Charge transfer with five strictly correlated electrons on 5 sites of a triangular lattice

A finite lattice model has five electrons, at most two per site. Along two unit vectors at 60°, the sites are A (0,0), B (0,1), C (3,0), D (2,1), E (3,1):

  A     C
   B   D E

The Coulomb pair energy 60/r is rounded to w = 60, 30, 23, 20, 17 at squared distances r² = 1, 4, 7, 9, 13. A pair on one site has w = 180. For 0 ≤ x ≤ 1 the mean occupations are ρ = A 1.2, B 1.6 − x, C x, D 1.6 − x, E 0.6 + x. A plan is a mixture of configurations (lists of occupied sites) with these means, and V(x) is the least mean repulsion of any plan.

The pair energies are
    A   B   C   D   E
A 180  60  20  23  17
B     180  23  30  20
C         180  60  60
D             180  60
E                 180

Lower bounds. For a potential u on the sites, let c be the least of repulsion minus summed u over the 51 configurations. Averaging over a plan gives V(x) ≥ c + Σ u_i ρ_i(x), a line of slope u_C + u_E − u_B − u_D. Each u below is optimal at the stated x, and a configuration that attains c is in brackets.
1. At x = 0, u = (129, 143, 6, 146, 0) has c = 632 − 693 = −61 (AABDD) and Σuρ = 617.2 − 283x, so V ≥ 556.2 − 283x.
2. At x = 1, u = (107, 0, 70, 80, 184) has c = 480 − 548 = −68 (AACDE) and Σuρ = 366.8 + 174x, so V ≥ 298.8 + 174x.
3. Lines 1 and 2 cross at x ≈ 0.56, where u = (117, 127, 0, 130, 114) has c = 490 − 605 = −115 (AABDE) and Σuρ = 620 − 143x, so V ≥ 505 − 143x.
4. Lines 1 and 3 cross at x ≈ 0.37, where u = (123, 133, 6, 136, 0) has c = 490 − 515 = −25 (AABDE) and Σuρ = 578 − 263x, so V ≥ 553 − 263x.
5. Lines 2 and 3 cross at x ≈ 0.65, where u = (117, 10, 0, 16, 114) has c = 490 − 374 = 116 (AABDE) and Σuρ = 250.4 + 88x, so V ≥ 366.4 + 88x.
6. Lines 1 and 4 cross at x = 0.16, where u = (129, 139, 6, 142, 0) has c = 632 − 681 = −49 (AABDD) and Σuρ = 604.4 − 275x, so V ≥ 555.4 − 275x.
7. Lines 2 and 5 cross at x ≈ 0.79, where u = (111, 4, 0, 10, 114) has c = 588 − 454 = 134 (AABEE) and Σuρ = 224 + 100x, so V ≥ 358 + 100x.

Upper bounds. At both ends, and wherever the highest line changes, a plan attains it:
x = 0: 0.4 ABBDE + 0.2 AABDD + 0.2 ABBDD + 0.2 ABDDE costs 0.4·500 + 0.2·632 + 0.2·646 + 0.2·503 = 556.2.
Lines 1 and 6, x = 0.8/8 = 0.1: 0.5 ABBDE + 0.2 AABDD + 0.2 ABDDE + 0.1 ABCDD costs 0.5·500 + 0.2·632 + 0.2·503 + 0.1·509 = 527.9.
Lines 6 and 4, x = 2.4/12 = 0.2: 0.4 ABBDE + 0.2 AABDE + 0.2 ABCDD + 0.2 ABDDE costs 0.4·500 + 0.2·490 + 0.2·509 + 0.2·503 = 500.4.
Lines 4 and 3, x = 48/120 = 0.4: 0.4 ABCDE + 0.2 AABDE + 0.2 ABBDE + 0.2 ABDDE costs 0.4·373 + 0.2·490 + 0.2·500 + 0.2·503 = 447.8.
Lines 3 and 5, x = 138.6/231 = 0.6: 0.6 ABCDE + 0.2 AABDE + 0.2 ABDEE costs 0.6·373 + 0.2·490 + 0.2·487 = 419.2.
Lines 5 and 7, x = 8.4/12 = 0.7: 0.6 ABCDE + 0.2 ABDEE + 0.1 AABEE + 0.1 AACDE costs 0.6·373 + 0.2·487 + 0.1·588 + 0.1·480 = 428.
Lines 7 and 2, x = 59.2/74 = 0.8: 0.4 ABCDE + 0.2 AACDE + 0.2 ABCEE + 0.2 ABDEE costs 0.4·373 + 0.2·480 + 0.2·477 + 0.2·487 = 438.
x = 1: 0.4 ABCEE + 0.2 AACDE + 0.2 ABCDE + 0.2 ACDEE costs 0.4·477 + 0.2·480 + 0.2·373 + 0.2·557 = 472.8.
Mixing neighbouring plans attains it in between, so V is exact throughout. Its greatest sag below its end-to-end chord is 86.96, and relative to that the largest gap was 32% with 2 lines, 13% with 3 or 4 and 1.2% with 5 or 6.

At a kink two potentials are optimal, so their difference stops a combination of counts n from fluctuating:
x | slope | in every optimal plan
0.1 | −283 → −275 | n(BD) = 3
0.2 | −275 → −263 | n(CE) = 1
0.4 | −263 → −143 | n(E) = 1
0.6 | −143 → 88 | 39n(B) + 38n(D) = 77
0.7 | 88 → 100 | n(CE) = 2
0.8 | 100 → 174 | n(AB) = 2
For any bias b between −143 and 88, V(x) − bx is least at x = 0.6.